Frustration among nine commuting Pauli strings on four qubits

Each site has a spin ½ with Pauli matrices X, Y, Z, and a string is a product of these. Using the relations among its commuting terms, find the lowest eigenvalue E₀ of
  (a) H = −X₁Y₂ − 2X₃X₄ − Y₁Z₂X₄ − Z₁X₂X₄ − 2X₁Y₃Z₄ − Y₂Z₃Y₄ − 2Y₂Y₃Z₄ + Y₁X₂Y₃Y₄ + 3Z₁Z₂Z₃Z₄
  (b) H = −Y₁Y₂ − 3Z₃X₄ − Z₁Z₂Z₃ − 3X₁X₂X₄ − 2Y₁X₃Y₄ − Y₂Y₃Z₄ − 3Y₂X₃Y₄ + 2X₁Z₂Y₃Y₄ − 2Z₁X₂Y₃Y₄
  (c) H = −X₁Y₂ + Z₃Z₄ + Z₁X₂Z₃ − Y₁Z₂Z₃ − X₁X₃Y₄ + X₁Y₃X₄ − Y₂Y₃X₄ + Y₂X₃Y₄ + Z₁Z₂Y₃Y₄
  (d) H = −Y₁Y₂ − 2Z₃Z₄ + 2Z₁X₂Z₄ + X₁Z₂Z₄ − Y₁X₃X₄ − Y₁Y₃Y₄ + 2Y₂Y₃Y₄ − Y₂X₃X₄ + 2Z₁Z₂Y₃X₄

(a) Give each string the sign that H favours: g₁ = X₁Y₂, g₂ = X₃X₄, g₃ = Y₁Z₂X₄, g₄ = Z₁X₂X₄, g₅ = X₁Y₃Z₄, g₆ = Y₂Z₃Y₄, g₇ = Y₂Y₃Z₄, g₈ = −Y₁X₂Y₃Y₄, g₉ = −Z₁Z₂Z₃Z₄. With the projectors uₖ = (1 − gₖ)/2,
  H = −14 + 2u₁ + 4u₂ + 2u₃ + 2u₄ + 4u₅ + 2u₆ + 4u₇ + 2u₈ + 6u₉.

Where a product is −1, at least one factor is −1. Among the frustrated products are
  g₄g₅g₈ = (Y₁X₂Y₃Y₄)(−Y₁X₂Y₃Y₄) = −1, so u₄ + u₅ + u₈ ≥ 1
  g₁g₃g₆g₉ = (−Z₁X₂X₄)(Y₂Z₃Y₄)(−Z₁Z₂Z₃Z₄) = (Z₁Z₂Z₃Z₄)(−Z₁Z₂Z₃Z₄) = −1, so u₁ + u₃ + u₆ + u₉ ≥ 1
With weights 2 and 2 they add up to 2u₁ + 2u₃ + 2u₄ + 2u₅ + 2u₆ + 2u₈ + 2u₉ ≥ 4. No coefficient exceeds H's, so E₀ ≥ −14 + 4 = −10.

The strings g₁, g₂, g₃ and g₅ are independent, so some state has g₁ = g₂ = g₅ = 1, g₃ = −1. In it
  g₄ = −g₁g₃ = 1
  g₆ = g₁g₂g₅ = 1
  g₇ = g₁g₅ = 1
  g₈ = g₁g₃g₅ = −1
  g₉ = −g₂g₃g₅ = 1
It pays for g₃ and g₈, and has energy −14 + 2 + 2 = −10. The bounds meet, so E₀ = −10.

(b) Let g₁ = Y₁Y₂, g₂ = Z₃X₄, g₃ = Z₁Z₂Z₃, g₄ = X₁X₂X₄, g₅ = Y₁X₃Y₄, g₆ = Y₂Y₃Z₄, g₇ = Y₂X₃Y₄, g₈ = −X₁Z₂Y₃Y₄, g₉ = Z₁X₂Y₃Y₄. Then
  H = −18 + 2u₁ + 6u₂ + 2u₃ + 6u₄ + 4u₅ + 2u₆ + 6u₇ + 4u₈ + 4u₉.

Among the frustrated products are
  g₁g₈g₉ = (−Z₁X₂Y₃Y₄)(Z₁X₂Y₃Y₄) = −1, so u₁ + u₈ + u₉ ≥ 1
  g₂g₆g₇ = (−Y₂X₃Y₄)(Y₂X₃Y₄) = −1, so u₂ + u₆ + u₇ ≥ 1
  g₃g₅g₈ = (X₁Z₂Y₃Y₄)(−X₁Z₂Y₃Y₄) = −1, so u₃ + u₅ + u₈ ≥ 1
  g₂g₄g₅g₉ = (X₁X₂Z₃)(Y₁X₃Y₄)(Z₁X₂Y₃Y₄) = (−Z₁X₂Y₃Y₄)(Z₁X₂Y₃Y₄) = −1, so u₂ + u₄ + u₅ + u₉ ≥ 1
With weights 2, 2, 2 and 2 they add up to 2u₁ + 4u₂ + 2u₃ + 2u₄ + 4u₅ + 2u₆ + 2u₇ + 4u₈ + 4u₉ ≥ 8, so E₀ ≥ −18 + 8 = −10.

The strings g₁, g₂, g₃ and g₅ are independent, so some state has g₁ = g₂ = g₅ = 1, g₃ = −1. In it
  g₄ = −g₁g₂g₃ = 1
  g₆ = −g₁g₂g₅ = −1
  g₇ = g₁g₅ = 1
  g₈ = −g₃g₅ = 1
  g₉ = g₁g₃g₅ = −1
It pays for g₃, g₆ and g₉, and has energy −18 + 2 + 2 + 4 = −10. The bounds meet, so E₀ = −10.

(c) Let g₁ = X₁Y₂, g₂ = −Z₃Z₄, g₃ = −Z₁X₂Z₃, g₄ = Y₁Z₂Z₃, g₅ = X₁X₃Y₄, g₆ = −X₁Y₃X₄, g₇ = Y₂Y₃X₄, g₈ = −Y₂X₃Y₄, g₉ = −Z₁Z₂Y₃Y₄. Then
  H = −9 + 2u₁ + 2u₂ + 2u₃ + 2u₄ + 2u₅ + 2u₆ + 2u₇ + 2u₈ + 2u₉.

Among the frustrated products are
  g₁g₆g₇ = (−Y₂Y₃X₄)(Y₂Y₃X₄) = −1, so u₁ + u₆ + u₇ ≥ 1
  g₄g₅g₉ = (Z₁Z₂Y₃Y₄)(−Z₁Z₂Y₃Y₄) = −1, so u₄ + u₅ + u₉ ≥ 1
With weights 2 and 2 they add up to 2u₁ + 2u₄ + 2u₅ + 2u₆ + 2u₇ + 2u₉ ≥ 4, so E₀ ≥ −9 + 4 = −5.

The strings g₁, g₂, g₃ and g₅ are independent, so some state has g₁ = g₂ = g₃ = 1, g₅ = −1. In it
  g₄ = g₁g₃ = 1
  g₆ = g₂g₅ = −1
  g₇ = −g₁g₂g₅ = 1
  g₈ = −g₁g₅ = 1
  g₉ = −g₁g₃g₅ = 1
It pays for g₅ and g₆, and has energy −9 + 2 + 2 = −5. The bounds meet, so E₀ = −5.

(d) Let g₁ = Y₁Y₂, g₂ = Z₃Z₄, g₃ = −Z₁X₂Z₄, g₄ = −X₁Z₂Z₄, g₅ = Y₁X₃X₄, g₆ = Y₁Y₃Y₄, g₇ = −Y₂Y₃Y₄, g₈ = Y₂X₃X₄, g₉ = −Z₁Z₂Y₃X₄. Then
  H = −13 + 2u₁ + 4u₂ + 4u₃ + 2u₄ + 2u₅ + 2u₆ + 4u₇ + 2u₈ + 4u₉.

Among the frustrated products are
  g₂g₅g₆ = (−Y₁Y₃Y₄)(Y₁Y₃Y₄) = −1, so u₂ + u₅ + u₆ ≥ 1
  g₃g₇g₉ = (Z₁Z₂Y₃X₄)(−Z₁Z₂Y₃X₄) = −1, so u₃ + u₇ + u₉ ≥ 1
With weights 2 and 4 they add up to 2u₂ + 4u₃ + 2u₅ + 2u₆ + 4u₇ + 4u₉ ≥ 6, so E₀ ≥ −13 + 6 = −7.

The strings g₁, g₂, g₃ and g₅ are independent, so some state has g₁ = g₂ = g₃ = g₅ = 1. In it
  g₄ = g₁g₃ = 1
  g₆ = −g₂g₅ = −1
  g₇ = g₁g₂g₅ = 1
  g₈ = g₁g₅ = 1
  g₉ = −g₁g₂g₃g₅ = −1
It pays for g₆ and g₉, and has energy −13 + 2 + 4 = −7. The bounds meet, so E₀ = −7.